An image state outside a metal in a pressing field

The image charge is 1, and its plane lies β = 0.5 behind the wall, so v = 0.25/(z + 0.5). In atomic units H = −½ d²/dz² + V on the continuum z > 0, with a hard wall at 0 and V = −v + 0.0001z. Enclose E, the second level.

Bounds are rounded outwards (lower ones down, upper ones up), and coefficients so as to lower each tangent and raise the parabola. Gaps and percentages come from the printed numbers.

Near 0, v ≈ 0.5 − z, and far out v ≈ 0.25/z − 0.125/z². Since V ≥ −0.25/z, the Coulomb level with one node, n = 2, gives E ≥ −0.25²/(2·2²) = −1/128. V is convex in 1/z, so it lies above its tangent at z = 16, 0.00274 − 0.2607/z. Hence E ≥ 0.00274 − 0.2607²/(2·2²) ≥ −0.00576. V is concave in z², so it lies below the parabola −0.00876 + 0.000004263z² that touches at z = 35. Its frequency is ω = √0.000008526, so E ≤ −0.00876 + 3.5ω ≤ 0.00146.

Some values, each from the unrounded v:
z | z·v | V | tangent | parabola
0.7 | 0.146 | −0.208 | −0.370 | −0.00876
2 | 0.200 | −0.0998 | −0.128 | −0.00874
6 | 0.231 | −0.0379 | −0.0407 | −0.00861
10 | 0.238 | −0.0228 | −0.0233 | −0.00833
20 | 0.244 | −0.0102 | −0.0103 | −0.00705
40 | 0.247 | −0.00217 | −0.00378 | −0.00194
60 | 0.248 | 0.00187 | −0.00161 | 0.00659
100 | 0.249 | 0.00751 | 1.33e-4 | 0.0339

Temple's E ≥ ⟨H⟩ − variance/(ρ − ⟨H⟩) needs a floor ρ under all but two levels. The tangent at z = 29, with n = 3, gives 0.00565 − 0.3257²/(2·3²) ≥ −0.00025. That is used as ρ.

Lehmann's and Ritz's bounds from z (1 + αz)exp(−αz), with a geometric sequence of α chosen afresh in each row. The moments (uncertified) are Ritz's, and the variance is that of the mixture with the highest Temple bound. Gaps are relative to the last ⟨v⟩.
functions | first α | ratio | ⟨z⟩ | ⟨v⟩ | variance | lower | upper | gap/⟨v⟩ | seconds, given the α
2 | 0.089 | 3 | 28.5 | 0.0123 | 8.9e-6 | −0.0064 | −0.0037 | 0.19 | 0.01
3 | 0.089 | 3 | 28.3 | 0.0126 | 2.4e-6 | −0.00448 | −0.00380 | 0.047 | 0.01
4 | 0.1 | 2 | 27.1 | 0.0133 | 1.9e-6 | −0.00439 | −0.00390 | 0.034 | 0.01
6 | 0.06 | 2 | 23.9 | 0.0148 | 6.6e-7 | −0.00426 | −0.00409 | 0.012 | 0.02
9 | 0.09 | 1.5 | 24.1 | 0.0145 | 1.5e-8 | −0.0041204 | −0.0041169 | 2.4e-4 | 0.1
13 | 0.09 | 1.3 | 24.1 | 0.0145 | 9.1e-10 | −0.00411754 | −0.00411731 | 1.6e-5 | 0.03
18 | 0.05 | 1.3 | 24.1 | 0.0145 | 8.4e-12 | −0.0041173258 | −0.0041173237 | 1.4e-7 | 0.04

So −0.0041173258 ≤ E ≤ −0.0041173237. Half of the variance comes from z < 1.3 with two functions, and from z < 52 with 18. Relative to ⟨v⟩, the earlier lower bounds fall short of the best upper one by 25% (Coulomb) and 11% (tangent).

Varying β:
β | tangent | parabola | lower | upper
0.175 | −0.00609 | 0.0014 | −0.004902 | −0.004901
0.35 | −0.00592 | 0.00143 | −0.004442 | −0.004440
0.5 | −0.00576 | 0.00146 | −0.004118 | −0.004117
0.7 | −0.00557 | 0.00151 | −0.003753 | −0.003752
1.4 | −0.00499 | 0.00164 | −0.002809 | −0.002808